4 to 70 fermions held together by a power-law potential

N identical fermions move in the three-dimensional continuum at zero total momentum, with H = Σpᵢ²/2m + Σv(rᵢⱼ) over all pairs and v(r) = −1/√r. Units are ħ = m = 1. They have two spin states. Bound the bottom E of the spectrum when these hold 2 + 2, 3 + 3, 6 + 5 or 35 + 35 particles.

Bounds are rounded outwards (lower ones down, upper ones up), with each boson energy in the summary rounded up. Gaps come from the printed numbers.

Pairs. At zero total momentum H is the sum over pairs of ap² + v with a = 2/N (Hall–Post), so an even pair is above that operator's lowest even level, and an odd pair above its lowest odd one (0 if there is none). Even pairs outnumber odd ones by at most Σ(column − row) over the Young diagram whose columns are the spin populations.
Stars. H is also half the sum, over each choice of a central particle, of the others moving independently around it in ap² + v with a = 1/(N − 1) (Lévy-Leblond). They must fill its levels by Pauli's rule. Let Fₙ be the sum of the lowest n states; labels such as 1p count the levels within a partial wave. A spin state with n particles then contributes [(N − n)Fₙ + nFₙ₋₁]/2.
Upper bounds come from determinants of oscillator orbitals, the lowest being exp(−r²/2s), filled in the order x, y, z, xx, xy, xz, yy, …. With Q quanta, their internal kinetic energy is (Q + (3/2)(N − 1))/2s, and their potential energy is a sum of Talmi integrals Iₖ, the means of v in the densities r²ᵏ exp(−r²/2s). As v is concave in r², any tangent α + λr² lies above it, and that solvable problem bounds E from the same side (envelope theory).

N = 2 + 2. At a = 1/2 the even and odd levels are at least −0.5519 and −0.3612. The diagram gives 0, so at least 3 of the 6 pairs are odd, and E ≥ 3 × (−0.5519) + 3 × (−0.3612) ≥ −2.740. At a = 1/3 the lowest states are at or above −0.6318 (1s) and −0.4134 (1p ×3), so E ≥ 2 F₂ + 2 F₁ = 2 × (−1.0452) + 2 × (−0.6318) ≥ −3.354. The determinant has Q = 2 and ⟨H⟩ = 3.25/s + (11/4)I₀ + (5/2)I₁ + (3/4)I₂. At s = 3.95, I₀, I₁, … ≈ −0.610056, −0.508380, −0.457542, so ⟨H⟩ ≈ 0.82278 − 3.29176 and E ≤ −2.468. The tangent at r = 4.45 has α ≈ −0.5926 and λ ≈ 0.005985, so E ≤ 6α + 6.5√(8λ) ≤ −2.133.

N = 3 + 3. At a = 1/3 the even and odd levels are at least −0.6318 and −0.4134. The diagram gives −3, so at least 9 of the 15 pairs are odd, and E ≥ 6 × (−0.6318) + 9 × (−0.4134) ≥ −7.512. At a = 1/5 the lowest states are at or above −0.7491 (1s) and −0.4901 (1p ×3), so E ≥ 3 F₃ + 3 F₂ = 3 × (−1.7293) + 3 × (−1.2392) ≥ −8.906. The determinant has Q = 4 and ⟨H⟩ = 5.75/s + 5I₀ + 8I₁ + 2I₂. At s = 2.57, I₀, I₁, … ≈ −0.67926, −0.56605, −0.50944, so ⟨H⟩ ≈ 2.2374 − 8.9436 and E ≤ −6.706. The tangent at r = 3.68 has α ≈ −0.6516 and λ ≈ 0.009623, so E ≤ 15α + 11.5√(12λ) ≤ −5.866.

N = 6 + 5. At a = 2/11 the even and odd levels are at least −0.7733 and −0.5060. The diagram gives −20, so on average at least 37.5 of the 55 pairs are odd, and E ≥ 17.5 × (−0.7733) + 37.5 × (−0.5060) ≥ −32.51. At a = 1/10 the lowest states are at or above −0.9438 (1s), −0.6175 (1p ×3), −0.5671 (2s) and −0.4773 (1d ×5), so E ≥ 2.5 F₆ + 6 F₅ + 2.5 F₄ = 2.5 × (−3.8407) + 6 × (−3.3634) + 2.5 × (−2.7963) ≥ −36.78. The determinant has Q = 12 and ⟨H⟩ = 13.5/s + (775/64)I₀ + (525/16)I₁ − (27/32)I₂ + (141/16)I₃ + (135/64)I₄. At s = 1.5, I₀, I₁, … ≈ −0.77713, −0.64761, −0.58285, −0.54122, −0.51115, so ⟨H⟩ ≈ 9.000 − 36.016 and E ≤ −27.01. The tangent at r = 3.04 has α ≈ −0.7169 and λ ≈ 0.01552, so E ≤ 55α + 27√(22λ) ≤ −23.65.

N = 35 + 35. At a = 1/35 the even and odd levels are at least −1.433 and −0.938. The diagram gives −1155, so at least 1785 of the 2415 pairs are odd, and E ≥ 630 × (−1.433) + 1785 × (−0.938) ≥ −2578. At a = 1/69 the lowest states are at or above −1.797 (1s), −1.176 (1p ×3), −1.080 (2s), −0.909 (1d ×5), −0.861 (2p ×3), −0.811 (3s), −0.755 (1f ×7), −0.726 (2d ×5), −0.695 (3p ×3), −0.664 (4s) and −0.653 (1g ×9), so E ≥ 35 F₃₅ + 35 F₃₄ = 35 × (−29.273) + 35 × (−28.620) ≥ −2027. The determinant has Q = 210 and ⟨H⟩ ≈ 156.75/s − 1539.36/s^(1/4). At s = 0.302, ⟨H⟩ ≈ 519.0 − 2076.5 and E ≤ −1557. The tangent at r = 1.77 has α ≈ −0.9396 and λ ≈ 0.05998, so E ≤ 2415α + 313.5√(140λ) ≤ −1360.

Summary. The first bound puts every pair in the even level. The gap is between the best lower bound and the upper one, relative to the size of the lower bound.
N | no Pauli rule | parity | stars | upper bound | gap
2 + 2 | −3.312 | −2.740 | −3.354 | −2.468 | 9.9% (parity)
3 + 3 | −9.477 | −7.512 | −8.906 | −6.706 | 11% (parity)
6 + 5 | −42.54 | −32.51 | −36.78 | −27.01 | 17% (parity)
35 + 35 | −3461 | −2578 | −2027 | −1557 | 23% (stars)
Subtracting the energy of a Gaussian state of as many bosons proves that antisymmetry costs at least −2.740 + 3.215 = 0.475 for N = 4, −7.512 + 9.201 = 1.689 for N = 6, −32.51 + 41.29 = 8.78 for N = 11 and −2027 + 3359 = 1332 for N = 70.